Quantum bond vibrations in a C₁₉H₁₃⁻ skeleton with one four-membered ring, one six-membered ring, one seven-membered ring and one eight-membered ring

In a Su–Schrieffer–Heeger model without Coulomb terms, 20 π electrons in all, each of spin ½, move on 19 carbon atoms, bonded along 1–2–3–4–5–6–1, 4–11–12–13–14–15–16–17–10–11, 5–7–8–9–10, 7–19–18–8. The one-electron matrix h has −t on each of the 22 bonds, and each t is the coordinate of its own untruncated oscillator, with the potential (t − 1)²/κ and the quantum ω. In units of an unstrained bond's hopping, κ = 0.8 and ω = 0.2. Enclose the ground energy E, counted from the free oscillators' zero-point energy.

Bounds are rounded outwards (lower ones down, upper ones up), and both terms of a bond's energy are rounded so as to lower it. The tables' gaps come from the printed numbers.

At t = 1, det(x + h) = x(x − 1)(x + 1)(x¹⁶ − 21x¹⁴ + 177x¹² − 770x¹⁰ − 2x⁹ + 1847x⁸ + 14x⁷ − 2402x⁶ − 32x⁵ + 1523x⁴ + 24x³ − 347x² + 6). The occupied Hückel levels are −2.512, −2.085, −1.969, −1.605, −1.473, −1.149, −1.000, −0.628, −0.138, 0, which before rounding give −25.116. A Lewis structure that doubles 2–3, 4–11, 5–6, 7–19, 8–18, 9–10, 12–13, 14–15, 16–17, at t = 1.8, gives E ≤ −9·2.8 = −25.2.

At any geometry the electrons' energy is at least −tr|X| + μ, with X = h − μ, and tr|X| ≤ tr(A + XA⁻¹X)/2 for every matrix A > 0. That is quadratic in the t's, so H lies above a set of softened harmonic oscillators. For μ = 0 and a diagonal A, each atom adds −A/2. A bond gains −ct², with c the mean of 1/A on its two atoms, and its ground energy is −c/(1 − κc) + (ω/2)(√(1 − κc) − 1).
A = 2.3, as in McClelland's bound, gives E ≥ −19·1.15 − 22(0.6667 + 0.0193) = −36.942. Better, take A = 2.2 on the 13 atoms with two bonds and 2.6 on the six atoms with three bonds:
nine bonds of type 2–2: c = 5/11, 1 − κc = 7/11, energy −0.7143 − 0.0203
eight bonds of type 2–3: c = 60/143, 1 − κc = 95/143, energy −0.6316 − 0.0185
five bonds of type 3–3: c = 5/13, 1 − κc = 9/13, energy −0.5556 − 0.0168
So E ≥ −(13·2.2 + 6·2.6)/2 − 9·0.7346 − 8·0.6501 − 5·0.5724 = −36.7742.

From above, relaxing the bonds to t = 1 + κp, with p the bond order, moves the levels to −3.57, −2.98, −2.90, −2.36, −2.20, −1.75, −1.53, −1.00, −0.28, −0.16, at an elastic cost of 6.276. From the unrounded levels, that determinant gives E ≤ −31.191, and mixing in states with one phonon and one electron–hole pair gives E ≤ −31.356 (0.2 s). The unrounded levels' HOMO–LUMO gap goes from 0.136 to 0.593. The tables give upper minus lower bound relative to the upper bound's gain over Hückel, here 6.240. The choice A = |X|, with μ at the Fermi level, makes the inequality exact at one geometry. At the relaxed one its diagonal is 2.01, 2.00, 1.97, 2.23, 2.27, 1.95, 1.97, 2.09, 1.91, 2.16, 2.11, 1.92, 1.92, 1.92, 1.92, 1.93, 1.90, 1.66, 1.77. The first two rows are worked above, and the last bound is a separate certificate with a full matrix A.
A | E ≥ | gap
a number | −36.942 | 90%
by number of bonds | −36.7742 | 87%
|X| with every t ≈ 1.45 | no bound: the oscillators are unstable | undefined
|X| at the relaxed geometry | no bound: the oscillators are unstable | undefined
optimized (70 ms) | −32.226 | 14%

The optimized A leaves frequencies of 0.17 to 0.84 times ω. Against the determinant it loses 1.035, 22% of that in the potential's minimum and 78% in zero-point energy, while the phonon admixture gains 0.165. Uncertified:
bonds | Hückel p | relaxed t | mean t in the lower bound
1–2 | 0.58 | 1.45 | 1.47
1–6 | 0.74 | 1.60 | 1.56
2–3 | 0.73 | 1.59 | 1.55
3–4 | 0.56 | 1.44 | 1.46
4–5 | 0.47 | 1.39 | 1.39
4–11 | 0.55 | 1.42 | 1.37
5–6 | 0.53 | 1.42 | 1.44
5–7 | 0.60 | 1.46 | 1.42
7–8 | 0.35 | 1.06 | 1.25
7–19 | 0.46 | 1.54 | 1.37
8–9 | 0.69 | 1.56 | 1.55
8–18 | 0.43 | 1.49 | 1.31
9–10 | 0.55 | 1.45 | 1.43
10–11 | 0.43 | 1.48 | 1.34
10–17 | 0.55 | 1.28 | 1.41
11–12 | 0.53 | 1.29 | 1.44
12–13 | 0.67 | 1.69 | 1.52
13–14 | 0.58 | 1.29 | 1.45
14–15 | 0.65 | 1.69 | 1.52
15–16 | 0.59 | 1.29 | 1.44
16–17 | 0.66 | 1.69 | 1.54
18–19 | 0.67 | 1.41 | 1.54

one change | range of relaxed t | E ≥, relaxed A | E ≥, optimized A | E ≤ | gap
ω = 0.03 | as above | unstable | −31.494 | −31.219 | 4.5%
ω = 0.3 | as above | unstable | −32.614 | −31.425 | 19%
ω = 0.5 | as above | unstable | −33.326 | −31.544 | 28%
ω = 1 | as above | unstable | −34.890 | −31.777 | 47%
κ = 0.1 | 1.03 to 1.07 | −26.129 | −26.070 | −25.892 | 23%
κ = 0.2 | 1.07 to 1.15 | unstable | −26.979 | −26.664 | 20%
κ = 0.3 | 1.11 to 1.23 | unstable | −27.869 | −27.434 | 19%
κ = 1.2 | 1.02 to 2.08 | unstable | −35.695 | −34.563 | 12%
κ = 1.5 | 0.98 to 2.37 | unstable | −38.310 | −36.993 | 11%